Bottom of the lowest band, from local energies, in a face-centred cubic lattice with space group Fd3̄c

A particle in the infinite continuum has H = −∇² + V, where

V = 25 C₁ − 2.5 C₂
C₁ = cos 2x cos 2y cos 2z
C₂ = cos(5x + 3y + z) + cos(5x + 3y − z) − cos(5x − 3y + z) + cos(5x − 3y − z) − cos(5x + y + 3z) + cos(5x + y − 3z) − cos(5x − y + 3z) − cos(5x − y − 3z) + cyclic

Lengths are in units of a/2π and energies of (2πħ/a)²/2m, for a cube of side a. Reciprocal vectors G = (h, j, l) have integer entries that are all even or all odd, and |G|² = h² + j² + l². Bound the least energy E₀, which is measured from V's mean. “+ cyclic” adds the two images, under x → y → z → x, of all the terms before it in its sum.

Bounds and percentage ranges are rounded outwards (lower limits down, upper ones up). Percentages come from the printed numbers.

Term by term V ≥ −(25×1 + 2.5×24) = −85, and subdividing the cell proves V ≥ v = −33.6. To improve on E₀ ≥ −33.6, write H = (∇ + ∇S)†·(∇ + ∇S) + ε, with S real and periodic. Here ε = V + ∇²S − |∇S|² is the local energy of exp(−S). The first term is nonnegative and annihilates exp(−S), so min ε ≤ E₀ ≤ max ε (Barta).

Build S from C₁. Each symmetrized wave C below has −∇²C = tC, so its coefficient in ∇Cᵢ·∇Cⱼ is that in CᵢCⱼ times (tᵢ + tⱼ − t)/2.

wave | t | size at most
C₁ | 12 | 1
C₂ | 35 | 24
C₃ = cos 4x + cos 4y + cos 4z | 16 | 3
C₄ = cos(4x + 4y) + cos(4x − 4y) + cyclic | 32 | 6
C₅ = cos 4x cos 4y cos 4z | 48 | 1

C₁² = 1/8 + (1/8) C₃ + (1/16) C₄ + (1/8) C₅, so |∇C₁|² = 3/2 + (1/2) C₃ − (1/4) C₄ − (3/2) C₅

For S = s₁C₁, ε has mean −1.5 s₁², and its terms include C₁ times 25 − 12 s₁ and C₂ times −2.5.

The coefficient 25/12 would make ∇²S cancel those terms of V. Tuned for a term-by-term estimate, S = C₁ gives
ε = −1.5 + 13 C₁ − 2.5 C₂ − 0.5 C₃ + 0.25 C₄ + 1.5 C₅.
The waves add up to at most 77.500 in size, so E₀ ≥ −79.00, which is no better than v.

Tuned for the true minimum, S = 1.1 C₁ gives
ε = −1.815 + 11.8 C₁ − 2.5 C₂ − 0.605 C₃ + 0.3025 C₄ + 1.815 C₅.
Subdivision proves −31.27 ≤ ε ≤ 21.7 everywhere.

Since min ε is concave in S, it can be maximized numerically, and then proved by subdivision. The listed waves join S in order of their terms' sizes in the last ε above. The shortfall is measured from the upper end of −8.77 ≤ E₀ ≤ −8.76, which Ritz's method and a Schur complement give in 525 fully symmetric functions (the ground state is positive, so it has that symmetry).

waves in S | rounded coefficient of C₁ | E₀ ≥ | relative shortfall | time
C₁ | 1.1 | −31.27 | 257% | 0.2 s
+ C₂, C₃ | 1.1 | −13.73 | 57% | 0.7 s
+ C₄, C₅ | 1.4 | −12.67 | 45% | 0.7 s
+ 5 more from the previous row's ε | 1.7 | −10.87 | 24% | 0.9 s

Second-order perturbation theory gives −25²×(1/8)/12 − 2.5²×12/35 ≈ −8.653, which is provably too high, by 1.2% to 1.4% of |E₀|.

Scale V by λ, and compare the first row's bound and relative shortfall with those of the Schur complement on the 7 functions of least t, which lowers λV among the rest to a floor proved afresh for each λ. Barta's bounds use the unrounded coefficients.

λ | E₀ at most | floor of λV | rounded coefficient in S | Barta | Schur
0.25 | −0.56189 | −8.4 | 0.77 | −6.703 (1093%) | −0.56226 (0.066%)
1 | −8.76 | −33.6 | 1.1 | −31.27 (257%) | −9.25 (5.6%)
4 | −71.0 | −135 | 1.2 | −131.9 (86%) | −114.0 (61%)
16 | −397 | −538 | 1.2 | −535 (35%) | −586 (48%)

Barta's bound is the higher only at λ = 16.